Exactly solvable pieces for the spin-3/2 Heisenberg model on a six-coordinated trigonal net, J = (1, 3/4)

Spins 3/2 sit on an infinite six-coordinated trigonal net. Its 3D cell has three sites (A1 to A3), and A3(0,0,1) is A3 shifted by (0,0,1) cells. Each cell's nine bonds form two symmetry classes:
class 1, J₁ = 1: A1–A2, A1–A3(0,0,1), A2–A3 (making chains)
class 2, J₂ = 3/4: A1–A2(0,−1,1), A1–A2(−1,−1,1), A1–A3(−1,0,0), A1–A3(−1,−1,0), A2–A3(−1,0,1), A2–A3(0,1,1) (making separate nets)
H = Σ J Sᵢ·Sⱼ counts each bond once, with ħ = 1. Bound the ground-state energy per site, e.

Decimal bounds are rounded outwards (lower ones down, upper ones up). Gaps and percentages come from the printed numbers.

Let cₖ be the mean of ⟨S·S⟩ over class k. The classes have 1 and 2 bonds per site, so e = c₁ + (3/2)c₂. An operator inequality on a small piece, averaged over its symmetry copies, constrains c₁ and c₂ in any state. Minimizing e under such constraints gives a lower bound. A piece's sites are numbered as listed, and a sum of spins shares its letter with its quantum number.

Single bonds allow −15/4 ≤ c₁, c₂ ≤ 9/4, so e ≥ −75/8, with the optimum c = (−15/4, −15/4).

Stars.
(a) On the four-arm star {A1, A2, A3(−1,0,0), A3(0,0,1), A2(0,−1,1)}, K = S₂+S₃+S₄+S₅ and T = S₁+K give S₁·K = (1/2)T(T+1) − (1/2)K(K+1) − 15/8, with minimum −21/2 at (K, T) = (6, 9/2) (next −9 at (5, 7/2), then −15/2 at (4, 5/2)). Its bonds 1–2, 1–4 (class 1) and 1–3, 1–5 (class 2) give 2c₁ + 2c₂ ≥ −21/2, which the last optimum's −15 violates.
(b) On the six-arm star {A1, A2, A3(−1,0,0), A3(0,0,1), A2(0,−1,1), A3(−1,−1,0), A2(−1,−1,1)}, K = S₂+…+S₇ and T = S₁+K give S₁·K = (1/2)T(T+1) − (1/2)K(K+1) − 15/8, with minimum −15 at (K, T) = (9, 15/2) (next −27/2 at (8, 13/2), then −12 at (7, 11/2)). Its bonds 1–2, 1–4 (class 1) and 1–3, 1–5, 1–6, 1–7 (class 2) give 2c₁ + 4c₂ ≥ −15, which the last optimum's −45/2 violates.
By (a) and (b), e = (1/4)(2c₁ + 2c₂) + (1/4)(2c₁ + 4c₂) ≥ −21/8 − 15/4 = −51/8, now at c = (−3, −9/4).

Trial states give upper bounds.
Point the spins in a plane, with A1 at 0°, A2 at 180°, A3 at 0°, and turn them by 120°, 120° and 180° per cell along the three axes. Then c₁ = (9/4)cos 180° and c₂ = (9/4)cos 120°, so e ≤ −63/16 = −3.9375.
Put A2 down and A1 and A3 up, reversing with each step along the second or third axis. Then 3 of 3 and 4 of 6 bonds are antiparallel, so c = (−9/4, −3/4) and e ≤ −27/8 = −3.375.
On each antiparallel bond, with i up and j down, now apply exp(−2iθ SˣᵢSʸⱼ), and write s = sin θ, u = cos θ. These gates commute, and a partner of spin S shortens a site's mean spin by u^(2S). Summing 2S over a site's partners gives m = 15 (A1, A2) and 12 (A3). With g = uᵐ⁻¹, a gated bond's ⟨S·S⟩ is multiplied by gᵢgⱼ + s(gᵢ + gⱼ), and any other's by u^(2S) for each partner that its ends don't share:
  c₁ = −(3/2)u²⁵ − (3/4)u²⁸ − (3/2)su¹¹ − 3su¹⁴
  c₂ = −(3/4)u²⁵ + (3/4)u²⁷ − (3/4)u²⁸ − (3/4)su¹¹ − (9/4)su¹⁴
At s = 0.09, c ≈ (−2.4084, −0.9306) and e ≤ −3.8043.

Each row keeps the pieces above it, except in the last column. Gaps run from the exact fractions above to the −63/16 of the coplanar state, relative to its magnitude.
pieces added | inequalities kept for these pieces (the strongest for each left side) | e ≥ | gap | e ≥ from these and single bonds
single bonds | 4 | −9.3750 | 138% | −9.3750
stars | 6 | −6.3750 | 62% | −6.3750
Of the inequalities kept in all rows together, four aren't printed above, as no bound in the table needs them.

So −6.3750 ≤ e ≤ −3.9375. The coplanar state, with c = (−9/4, −9/8), leaves slack 15/4 in (a) and 6 in (b). Multiplied by 1/4 and 1/4, that is 38% and 62% of the gap of 39/16. With e ≤ −63/16, the inequalities above force c₁ ≤ 1.688; c₂ ≤ −0.125.

Varying J₂ alone also uses:
  2c₁ ≥ −6, from equal weights on the two-arm star {A1, A2, A3(0,0,1)}
  4c₂ ≥ −21/2, from equal weights on the four-arm star {A1, A3(−1,0,0), A2(0,−1,1), A3(−1,−1,0), A2(−1,−1,1)}
The bound is then a broken line:
J₂ | optimal c | e ≥
0 to 1 | (−3, −9/4) | −3 − (9/2)J₂
1 to 2 | (−9/4, −21/8) | −9/4 − (21/4)J₂